Confining the equilibrium size of ³A₁′ in two electrons on three charges 2/3 (equilateral triangle)

Two electrons move in the continuum around fixed point charges: X(1), X(2) and X(3) form an equilateral triangle of side R. In atomic units Ĥ = h₁ + h₂ + 1/r₁₂ + C/R, with h = −∇²/2 − (2/3)/r_X(1) − (2/3)/r_X(2) − (2/3)/r_X(3). Here C/R is the centres' exact repulsion, so C is 3·(4/9)/1 ≈ 1.333. The point group is D3h, with X(1) at (0.58, 0, 0)R, X(2) at (−0.29, 0.50, 0)R and X(3) at (−0.29, −0.50, 0)R. E(R) is the lowest level in ³A₁′ (totally symmetric). Where is its minimum, with the shape held fixed?

Bounds are rounded outwards (lower ones down, upper ones up), C is rounded down in the bound for small R, and each chord's constant term comes from its rounded slope. Gaps and the percentage come from the printed numbers, and the gaps are rounded up.

At each size, h is replaced by certified lower bounds on its levels, and 1/r₁₂ by the smaller (Q r₁₂ Q)⁻¹ on a set Q of orbital pairs. That is Bazley's lower bound on E, and it also gives a ρ below the next level. A normalized ψ of K correlated Gaussians gives the upper bound λ, with residual r = (Ĥ − λ)ψ. For a shift c that makes Ĥ + c positive, (Ĥ − E)(Ĥ − ρ)/(Ĥ + c) ≥ 0. This weighted form of Temple's inequality puts E within the gap μ(ρ + c)/(ρ − λ) of λ, for a certified μ ≥ ⟨r|(Ĥ + c)⁻¹|r⟩, rounded up far enough to cover the rounding of λ. An uncertified scan with a small basis locates the well and guides the choice of sizes. At R = 2.46, where ρ = −0.412 and c = 1.968:

K | λ | weighted gap
8 | −0.4372 | 0.00100·1.556/0.0252 ≤ 0.0618
16 | −0.43768 | 0.000181·1.556/0.02568 ≤ 0.01097
32 | −0.43775 | 2.42×10⁻⁵·1.556/0.02575 ≤ 0.00147
64 | −0.437768 | 2.19×10⁻⁶·1.556/0.025768 ≤ 0.000133
128 | −0.4377687 | 2.83×10⁻⁷·1.556/0.0257687 ≤ 0.0000171
256 | −0.43776882 | 5.20×10⁻⁸·1.556/0.02576882 ≤ 0.00000314

The well's lowest upper bound is U = −0.43776882, at R = 2.46. Other sizes, each with its own c, can do with fewer Gaussians where they lie well above that:

R | Bazley | ρ | K | λ | weighted gap | best lower bound L | seconds
0.9 | −0.0718 | −0.024 | 8 | −0.0702 | 0.000730·3.195/0.0462 ≤ 0.0505 | −0.0718 | 13
1.8 | −0.4153 | −0.382 | 8 | −0.4139 | 0.000830·1.888/0.0319 ≤ 0.0492 | −0.4153 | 11
2.28 | −0.4374 | −0.410 | 64 | −0.436559 | 2.09×10⁻⁶·1.616/0.026559 ≤ 0.000128 | −0.436687 | 22
2.415 | −0.4385 | −0.412 | 256 | −0.43769612 | 5.15×10⁻⁸·1.566/0.02569612 ≤ 0.00000314 | −0.43769926 | 160
2.448 | −0.4386 | −0.413 | 256 | −0.43776275 | 5.13×10⁻⁸·1.553/0.02476275 ≤ 0.00000322 | −0.43776597 | 140
2.46 | −0.4385 | −0.412 | 256 | −0.43776882 | 5.20×10⁻⁸·1.556/0.02576882 ≤ 0.00000314 | −0.43777196 | 140
2.475 | −0.4386 | −0.413 | 256 | −0.43776334 | 6.76×10⁻⁸·1.539/0.02476334 ≤ 0.00000421 | −0.43776755 | 160
2.5 | −0.4385 | −0.413 | 256 | −0.43772304 | 5.25×10⁻⁸·1.524/0.02472304 ≤ 0.00000324 | −0.43772628 | 130
2.61 | −0.4379 | −0.414 | 128 | −0.4371264 | 3.19×10⁻⁷·1.486/0.0231264 ≤ 0.0000205 | −0.4371469 | 44
3.1 | −0.4298 | −0.409 | 16 | −0.4287 | 0.000253·1.371/0.0197 ≤ 0.0177 | −0.4298 | 11
5.5 | −0.3747 | −0.376 | 16 | −0.3662 | no bound | −0.3747 | 11
12 | −0.3279 | −0.324 | 8 | −0.3262 | 0.00156·1.295/0.0022 ≤ 0.9183 | −0.3279 | 9.7

Scaling lengths by R turns R²Ĥ into a kinetic energy plus R times a fixed potential, so R²E is concave and lies above its chords. Between sizes a and b, R²(E − U) is therefore at least its own chord less |U|(R − a)(b − R). Give each size with L > U the reach w = R√((L − U)/|U|), rounded down. By Cauchy–Schwarz, E stays above U between two sizes whose reaches add up to more than the step between them:

R | L − U | w | w + next w, against the step
0.9 | 0.36596882 | 0.822 | 1.229 > 0.9
1.8 | 0.02246882 | 0.407 | 0.52 > 0.48
2.28 | 0.00108182 | 0.113 | 0.1434 > 0.135
2.415 | 0.00006956 | 0.0304 | 0.03664 > 0.033
2.448 | 0.00000285 | 0.00624 | —
2.46 | −0.00000314 | no reach | —
2.475 | 0.00000127 | 0.00421 | 0.02881 > 0.025
2.5 | 0.00004254 | 0.0246 | 0.1229 > 0.11
2.61 | 0.00062192 | 0.0983 | 0.5163 > 0.49
3.1 | 0.00796882 | 0.418 | 2.498 > 2.4
5.5 | 0.06306882 | 2.08 | 8.09 > 6.5
12 | 0.10986882 | 6.01 | —

For small R, uniting the centres and dropping the electrons' repulsion (1s 2s, charge 2) gives E ≥ −2.5 + 1.3333/R, which is at least −0.28 up to R = 0.6. Its reach there is 0.36, and 1.182 > 0.3 joins it to R = 0.9. Over R ≤ 12, then, E is lowest between R = 2.448 and 2.475 (±0.55%), which proves a local minimum. The chords there, rounded down to R²E ≥ 2.64365651 − 2.15157614R and 2.66094428 − 2.15860369R, keep E above −0.4377725 and −0.4377741, so that minimum is in [−0.4377741, −0.43776882]. Reaching R = 12 from there costs at least 0.10986882. The minimum is at least 0.0066703 above separated centres with one 1s electron on a charge 2/3 and one 1s electron on another charge 2/3 (−2/9 − 2/9 = −4/9). Bazley's bounds alone first exceed U at R = 2.28 and 3.1, going outwards.